Classical Heisenberg spins on the Kekulé-distorted honeycomb lattice, with J₁, J₂ and J₄

The infinite Kekulé-distorted honeycomb lattice has sites (0,−2), (2,−2), (−2,0), (2,0), (−2,2), (0,2), repeated with periods (7,0) and (0,7), with metric R² = x² + xy + y². Each site has a classical unit vector S in three dimensions, and H = Σ J Sᵢ·Sⱼ, counting each pair once, with couplings labelled by symmetry class.

class | R² | example | pairs per site
1 | 4 | (2,0) to (0,2) | 1
2 | 9 | (2,0) to (5,0) | 1/2
4 | 16 | (−2,0) to (2,0) | 1/2

Bound the ground-state energy per site, E₀, for (J₁, J₂, J₄) = (−10, 5, 3), (3, −1, −1), (4, 3, −1) and (−3, 1, 2).

Decimal bounds are rounded outwards (lower ones down, upper ones up). The field that saturates the spins is rounded up, and gaps come from the printed bounds.

The Luttinger–Tisza method relaxes |S| = 1 on every site to ⟨|S|²⟩ = 1 on average. The energy is then a quadratic form in Fourier modes, so E₀ ≥ min λ(k), where λ is the lowest eigenvalue of Λ = ½ Σ J e^(ik·r), summed over the separations r from one sublattice to another. Here k·r = ux + vy, and the sublattices are those of (0,2), (2,0), (0,−2), (−2,0), (2,−2) and (−2,2). The nonzero upper entries are
Λ₁₂ = (1/2)J₁ e^(i(2u−2v))
Λ₁₃ = (1/2)J₂ e^(3iv) + (1/2)J₄ e^(−4iv)
Λ₁₆ = (1/2)J₁ e^(−2iu)
Λ₂₄ = (1/2)J₂ e^(3iu) + (1/2)J₄ e^(−4iu)
Λ₂₅ = (1/2)J₁ e^(−2iv)
Λ₃₄ = (1/2)J₁ e^(i(−2u+2v))
Λ₃₅ = (1/2)J₁ e^(2iu)
Λ₄₆ = (1/2)J₁ e^(2iv)
Λ₅₆ = (1/2)J₂ e^(i(3u−3v)) + (1/2)J₄ e^(i(−4u+4v))

Symmetric points of the zone, with some exact eigenvalues, are:
k₁ = (0°, 0°): (−2J₁ − J₂ − J₄)/2, (J₁ − J₂ − J₄)/2 (×2), (J₂ + J₄ − J₁)/2 (×2), (2J₁ + J₂ + J₄)/2
k₂ = (25.7°, 0°): (J₄ − J₁ − J₂)/2, (J₁ + J₂ − J₄)/2, and four more
k₃ = (−17.1°, 17.1°)

For (−10, 5, 3), in terms of each class's mean C = ⟨Sᵢ·Sⱼ⟩, the energy per site is E = −10C₁ + (5/2)C₂ + (3/2)C₄ ≥ −14.
In floating point, λ = −9, −9.6603, −9.9875 at the symmetric points. The least found is −9.9875, at k₃. A grid of N steps along each reciprocal period misses at most B(2π/N)²/8, where B sums bounds on Λ's second derivatives in those phases. With B = 19/7, the grids N = 8, 64, 8192 (refined only where needed, in interval arithmetic) have the least λ = −9.9520, −9.98694, −9.98749, and so prove E₀ ≥ −10.17, −9.9903, −9.9875, in 0.5 s.
Coplanar spins at azimuth k·r + φ on the site at r (one φ for each sublattice), with k = (17.1°, −17.1°), φ = (0°, −81.1°, −81.1°, 0°, −102.9°, 21.8°), all at polar angle 90° (as whenever none is given), have C = (0.97629, −0.67559, 0.97628) and E ≤ −9.9874. So −9.9875 ≤ E₀ ≤ −9.9874. Relative to the size of the upper bound, the gaps were 40% (bonds) and 0.0010% (Luttinger–Tisza, all from the grid and rounding). The lower bound used only ⟨|S|²⟩ = 1, so it holds for every mode. The uniform mode has eigenvalue −6, so at magnetization M, E ≥ −9.9875 + 3.9875M², and a field h ≥ 7.98, which adds −hM, saturates the spins.

For (3, −1, −1), E = 3C₁ − (1/2)C₂ − (1/2)C₄ ≥ −4.
Here λ = −5/2, −2.7122, −2.7839 at the symmetric points. The least found is −2.7839, at k₃. With B = 37/49, the grids N = 8, 64, 8192 have the least λ = −2.77576, −2.78375, −2.78388, and so prove E₀ ≥ −2.834, −2.7847, −2.7839, in 0.1 s.
Coplanar spins with k = (34.3°, −34.3°), φ = (0°, 51.8°, 51.8°, 0°, 154.3°, −102.5°) have C = (−0.98787, 0.62842, −0.98787) and E ≤ −2.7838. So −2.7839 ≤ E₀ ≤ −2.7838. The gaps were 44% (bonds) and 0.0036% (Luttinger–Tisza, all from the grid and rounding).

For (4, 3, −1), E = 4C₁ + (3/2)C₂ − (1/2)C₄ ≥ −6. A squared sum of the spins a, b, c, … of a cluster is never negative, and averaging it over the cluster's symmetry images constrains these means. Brackets give the classes of its pairs.
On the 4-site cluster a (2,−2), b (−2,0), c (2,0), d (0,2) [ac, cd in class 1; ab, ad, bd in a further class 3, with R² = 12; bc in 4], ⟨|2a − b + 3c + 2d|²⟩ = 18 + 24C₁ − 6C₄, so L₁ = 3 + 4C₁ − C₄ ≥ 0. So E + 5 = (1/2)L₁ + 2(1 + C₁) + (3/2)(1 + C₂) ≥ 0.
Here λ = −5, −4, −7/2 at the symmetric points. The least found is −5, at k₁.
Collinear spins with k = (0°, 0°), φ = (0°, 180°, 180°, 0°, 0°, 180°) have C = (−1, −1, −1) and E = −5. So E₀ = −5. The gaps were 20% (bonds) and 0 (squares).

For (−3, 1, 2), E = −3C₁ + (1/2)C₂ + C₄ ≥ −9/2.
On the sites of L₁, ⟨|b + 3c − 2a − 2d|²⟩ = 18 − 24C₁ + 6C₄, so L₂ = 3 − 4C₁ + C₄ ≥ 0. So E + 3 = (3/4)L₂ + (1/2)(1 + C₂) + (1/4)(1 + C₄) ≥ 0.
Here λ = −3, −2.7122, −2.2913 at the symmetric points. The least found is −3, at k₁.
Coplanar spins with k = (0°, 0°), φ = (0°, −60°, 180°, 120°, −120°, 60°) have C = (1/2, −1, −1) and E = −3. So E₀ = −3. The gaps were 50% (bonds) and 0 (squares).